A bulk donor with Rashba coupling, in a Zeeman field

In effective atomic units, H = ½p² + 0.2(σ_xp_y − σ_yp_x) − ½σ_z − 1/r, with Pauli matrices σ. Enclose E, the lowest level with J_z = L_z + σ_z/2 = 3/2 and odd parity in z, in the 3D continuum.

Bounds are rounded outwards (lower ones down, upper ones up). Gaps and percentages come from the printed numbers.

Without the attraction, H₀ has the lowest band ½p² − √((0.2p_y)² + (0.2p_x)² + 0.5²). At its minimum the spin lies along the field, and the energy is E₀ = −0.5.

Absorbing the coupling into a matrix gauge field costs at most (0.04 + 0.04)/2, so the diamagnetic inequality in z > 0 gives E ≥ −0.125 − 0.04 − 0.5 = −0.665. Giving 0.46p² to the attraction puts its lowest level in this sector, n = 3, at −(1/18)/0.92. Then the band of H₀ − 0.46p² starts at −0.5. Together, E ≥ −0.56039. From above, the trial function r² e^(−λr) with nℓ, m, spin = 3d, 1, ↑ has ⟨H⟩ = 0.5λ² − (1/3)λ − 0.5, and λ = 0.33 gives E ≤ −0.55555.

To prove E ≥ ε, show that H − ε has no negative eigenvalue. For a share t of the kinetic energy, write H − ε = [t(p² + λ²)/2 − 1/r] + W. The bracket is diagonal in the Sturmians, which are Coulomb functions with the common exponent λ and ⟨1/r⟩ = 1. Its entries are tλn − 1, with n = radial nodes + ℓ + 1, so only the first few are negative. If W ≥ 0, then W ≥ WP(PWP)⁻¹PW for any projector P (Aronszajn), and with P on a few Sturmians that leaves a finite matrix. For one function φ, with w = ⟨s, Wφ⟩ on each Sturmian s, the determinant changes sign, so that one negative eigenvalue is lifted, if ⟨φ, Wφ⟩ + Σw²/(tλn − 1) < 0. Sturmians left out of a table have w = 0.

Project on one mixture φ = Σ c·s of Sturmians s, at t = 0.73, λ = 0.4 and ε = −0.5595. Then the band of H₀ − 0.365p² starts at −0.5. That covers ε + tλ²/2 = −0.5011. With ⟨X⟩ for ⟨s, Xφ⟩ at λ = 0.4,
  w = ⟨s, Wφ⟩ = 0.108·n·c + 0.4795⟨1⟩ + 0.2⟨σ_xp_y − σ_yp_x⟩ − 0.5⟨σ_z⟩.
s (nℓ, m, spin) | c | ⟨1⟩ | ⟨σ_xp_y − σ_yp_x⟩ | ⟨σ_z⟩ | w | tλn − 1 | w²/(tλn − 1)
3d, 1, ↑ | 20 | 165.31 | −2.4495 | 165.31 | 2.6012 | −0.124 | −54.566
4d, 1, ↑ | −5 | −111.237 | 0 | −111.237 | 0.12036 | 0.168 | 0.0862
4f, 2, ↓ | 1 | 10.0000 | −48.9898 | −10.0000 | 0.42904 | 0.168 | 1.0957
5d, 1, ↑ | 0 | 23.385 | 0.53452 | 23.385 | −0.37249 | 0.46 | 0.302
5f, 2, ↓ | 0 | −3.5355 | 14.142 | 3.5355 | −0.63462 | 0.46 | 0.87553
5g, 1, ↑ | 0 | 0 | −1.3093 | 0 | −0.26186 | 0.46 | 0.149
Here Σ cw = 51.85 and the last column sums to −52.06. Their total is negative, which lifts the only negative eigenvalue, so E ≥ −0.5595.

Now P takes all Sturmians with n ≤ N. The upper bound is Rayleigh–Ritz's in the same shells, with its own λ, and both are checked in interval arithmetic.
N | functions | λ | t | lower | upper | gap/binding | seconds, given λ
3 | 1 | 0.4 | 0.83 | −0.5665 | −0.5554 | 0.19 | 0.009
4 | 3 | 0.45 | 0.577 | −0.55847 | −0.55800 | 0.0081 | 0.01
5 | 6 | 0.35 | 0.923 | −0.558169 | −0.558095 | 0.0013 | 0.01
7 | 15 | 0.5 | 0.46 | −0.5581166 | −0.55811370 | 5.0e-5 | 0.01
9 | 28 | 0.5 | 0.46 | −0.558114512 | −0.558114478 | 5.9e-7 | 0.01
The binding energy obeys 0.058114478 ≤ E₀ − E ≤ 0.058114512, and relative gaps use its lower end. The earlier lower bounds fall short of the best upper one by 184% (diamagnetic inequality), 3.9% (shared kinetic energy) and 2.4% (mixture).

Perturbation theory from −1/18 adds −0.5 at first order, and −0.08 (ℓ = 3) at second order. Its total, −0.6356, is below the best lower bound by 133% of the binding energy.

Keeping only the lowest angular momenta, at N = 7 and the same λ, with t searched afresh:
max ℓ | its weight in ψ at N = 9 (uncertified) | lower | upper
2 | 0.9969 | −0.579 | −0.5555
3 | 0.0026 | −0.558204 | −0.558087
4 | 4.7e-4 | −0.558143 | −0.5581125
5 | 1.1e-6 | −0.5581166 | −0.55811369

The best Ritz function's moments (uncertified), with the first trial's in brackets, are ⟨1/r⟩ ≈ 0.116 (0.110), ⟨r⟩ ≈ 10.1 (10.6), ⟨σ_xp_y − σ_yp_x⟩ ≈ −0.0269 (0) and ⟨σ_z⟩ ≈ 0.995 (1.00).

Other levels, bounded the same way:
sector | level | lower | upper | level − E ≥ | ≤
J_z = 1/2, even in z | 1 | −1.014563 | −1.014543 | −0.456449 | −0.456428
J_z = −1/2, even in z | 1 | −0.637569 | −0.637568 | −0.079455 | −0.079453
J_z = 3/2, even in z | 1 | −0.632335 | −0.632334 | −0.074221 | −0.074219

Varying the Zeeman field:
Zeeman field | E₀ | binding at least | at most
0 | −0.02 | 0.079999 | 0.080001
0.25 | −0.25 | 0.060666 | 0.060667
0.5 | −0.5 | 0.058114 | 0.058115
1 | −1 | 0.056831 | 0.056832
2 | −2 | 0.056192 | 0.056193